23 + 7 + 3 unequal charges on the sphere S² with the Gaussian core exp(−3r²)

33 classical particles lie on the unit sphere in ℝ³: 23 of kind A with charge q = 1, 7 of kind B with charge q = 3 and 3 of kind C with charge q = 4. A pair at chord distance r has the energy qq′ times exp(−3r²). Enclose the lowest total energy E₀.

Bounds are rounded outwards (lower ones down, upper ones up). Unless stated otherwise, gaps come from the printed bounds, and shares of the gap are rounded so that they add up.

With t = x·y = 1 − r²/2, two unit charges have f(t) = exp(6t − 6). The zonal polynomials of S² are P₁ = t, P₂ = (3t² − 1)/2, P₃ = (5t³ − 3t)/2, P₄ = (35t⁴ − 30t² + 3)/8, … By the addition theorem, Σ_ij z_i z_j P_k(t_ij) ≥ 0 for any weights z.

First take z = q. Then any h = Σ c_k P_k ≤ f with c₁, c₂, … ≥ 0 gives E₀ ≥ [3136c₀ − 134h(1)]/2, as Σq = 56 and Σq² = 134. That is the Delsarte–Yudin problem for M = 1568/67 ≈ 23.403 equal particles. If their low multipoles vanished, a particle's partners would have Σ t^j = M⟨t^j⟩ − 1, with the uniform average ⟨t^j⟩, that is −1, 6.801, −1, 3.6806, −1, 2.3433, … The best h of degree m touches f at the nodes t of their Gauss or Radau rule, with weights w, and proves 67 Σ w f. The table skips some m, and uses the unrounded t and w.
m | t (w) | f(t) | lower bound
1 | −0.045 (22.4) | 0.001896 | 2.8
2 | −1 (5.56), 0.271 (16.84) | 6.144×10⁻⁶, 0.01260 | 14.2
3 | −0.601 (11.06), 0.498 (11.34) | 6.743×10⁻⁵, 0.04910 | 37.3
4 | −1 (2.43), −0.335 (11.26), 0.597 (8.71) | 6.144×10⁻⁶, 0.0003322, 0.08913 | 52.2
5 | −0.793 (5.96), −0.079 (9.67), 0.664 (6.77) | 2.123×10⁻⁵, 0.001542, 0.1333 | 61.47
7 | −0.895 (3.11), −0.479 (6.38), 0.131 (7.42), 0.704 (5.5) | 1.152×10⁻⁵, 0.0001398, 0.005425, 0.1689 | 64.94

A single h touches f at the same t for all pairs, whatever their charges. Instead give pairs of the kinds a and b their own h_ab = c_ab + Σ G_k[a, b] P_k ≤ f. If the matrices G_k are positive semidefinite, each multipole term T_k = ½ Σ_ij q_i q_j G_k[a_i, a_j] P_k(t_ij) is nonnegative, and E is a constant plus Σ_pairs qq′(f − h_ab) + Σ T_k. A certificate of degree 3, checked in interval arithmetic, is
h_AA = 0.0391 + 0.138 P₁ + 0.137 P₂ + 0.103 P₃
h_AB = 0.0381 + 0.116 P₁ + 0.113 P₂ + 0.075 P₃
h_AC = 0.0371 + 0.108 P₁ + 0.104 P₂ + 0.065 P₃
h_BB = 0.0355 + 0.1 P₁ + 0.095 P₂ + 0.056 P₃
h_BC = 0.0337 + 0.092 P₁ + 0.086 P₂ + 0.048 P₃
h_CC = 0.0319 + 0.086 P₁ + 0.079 P₂ + 0.042 P₃
The G_k pass an exact positivity test, with determinants 3.0×10⁻⁷, 6.0×10⁻⁹, 9.4×10⁻⁸. The constant is qq′c_ab for each pair, less ½q² Σ_k G_k[a, a] for each particle:
E₀ ≥ 253 × 0.0391 + 483 × 0.0381 + 276 × 0.0371 + 189 × 0.0355 + 252 × 0.0337 + 48 × 0.0319 − 11.5 × 0.378 − 31.5 × 0.251 − 24 × 0.207 = 38.0458.

Semidefinite programs give the best certificates. The middle columns are the dual optimum's nearest shell with at least 0.05 partners, as t (partners), and are uncertified.
degree | A around A | A around B | A around C | B around B | B around C | C around C | lower bound | seconds
1 | −0.0001 (22) | −0.033 (23) | −0.047 (23) | −0.066 (6) | −0.08 (7) | −0.094 (2) | 2.8 | 0.1
2 | 0.332 (17.22) | 0.286 (16.77) | 0.267 (16.41) | 0.24 (4.85) | 0.221 (5.05) | 0.202 (2) | 14.5 | 0.2
3 | 0.576 (12.26) | 0.515 (11.19) | 0.488 (9.31) | 0.457 (2.7) | 0.431 (4.68) | 0.406 (0.97) | 38.6 | 0.2
6 | 0.817 (7.43) | 0.69 (3.24) | 0.614 (5.39) | 0.63 (3.36) | 0.579 (1.58) | 0.539 (2) | 66.68 | 0.5
10 | 0.89 (4.15) | 0.674 (2.81) | 0.6 (0.8) | 0.647 (2.61) | 0.596 (3.13) | 0.554 (2) | 67.989 | 0.9
16 | 1 (0.21) | 0.673 (2.71) | 0.601 (0.94) | 0.646 (2.68) | 0.596 (3.07) | 0.555 (2) | 67.994 | 1.5
24 | 1 (0.17) | 0.673 (2.71) | 0.601 (0.93) | 0.646 (2.68) | 0.596 (3.08) | 0.555 (2) | 67.994 | 2.8

The best of 800 numerical descents (point group Cs) has its nearest pairs in these ranges (up to four in a row).
pairs | t (partners) | energy of all such pairs
A around A | 0.98 to −0.14 (16.96), −0.21 to −0.79 (4.35), −0.88 to −1 (0.7) | 31.0303
A around B | 0.74 to 0.54 (3.71), 0.39 to 0.38 (0.57), 0.3 to −0.18 (7.43), −0.24 to −0.44 (3.14) | 13.2148
A around C | 0.68 to 0.67 (1.33), 0.61 (0.67), 0.51 (0.67), 0.18 to 0.12 (2) | 3.7333
B around B | 0.67 to 0.66 (1.71), 0.004 to −0.02 (1.71), −0.09 (0.29), −0.29 to −0.34 (1.43) | 7.3969
B around C | 0.59 to 0.57 (4), −0.09 to −0.12 (1.33), −0.8 to −0.87 (1.67) | 11.7851
C around C | 0.55 (0.67), −0.19 (1.33) | 1.0702
So 67.994 ≤ E₀ ≤ 68.231. Relative to the correlation energy (the 56.85 saved over random positions), the gap is 5.8% with a single h of degree 7, and with matrices 115% at degree 1, 95% at 2, 52% at 3, 2.7% at 6, 0.43% at 10, 0.42% at 16 and 0.42% at 24.

From unrounded values, the last gap comes from f − h on AB pairs (14%), f − h on AA pairs (10%), T₉ (9%), f − h on AC pairs (9%) and other terms, each no larger (58% in all). In the degree-24 certificate, the top eigenvectors of G₁, G₂, …, times the charges, weight a C 3.44, 3.33, 3.12, 2.73, 2.06, 0.99, −0.43, −1.75 times as much as an A, against the charge ratio 4.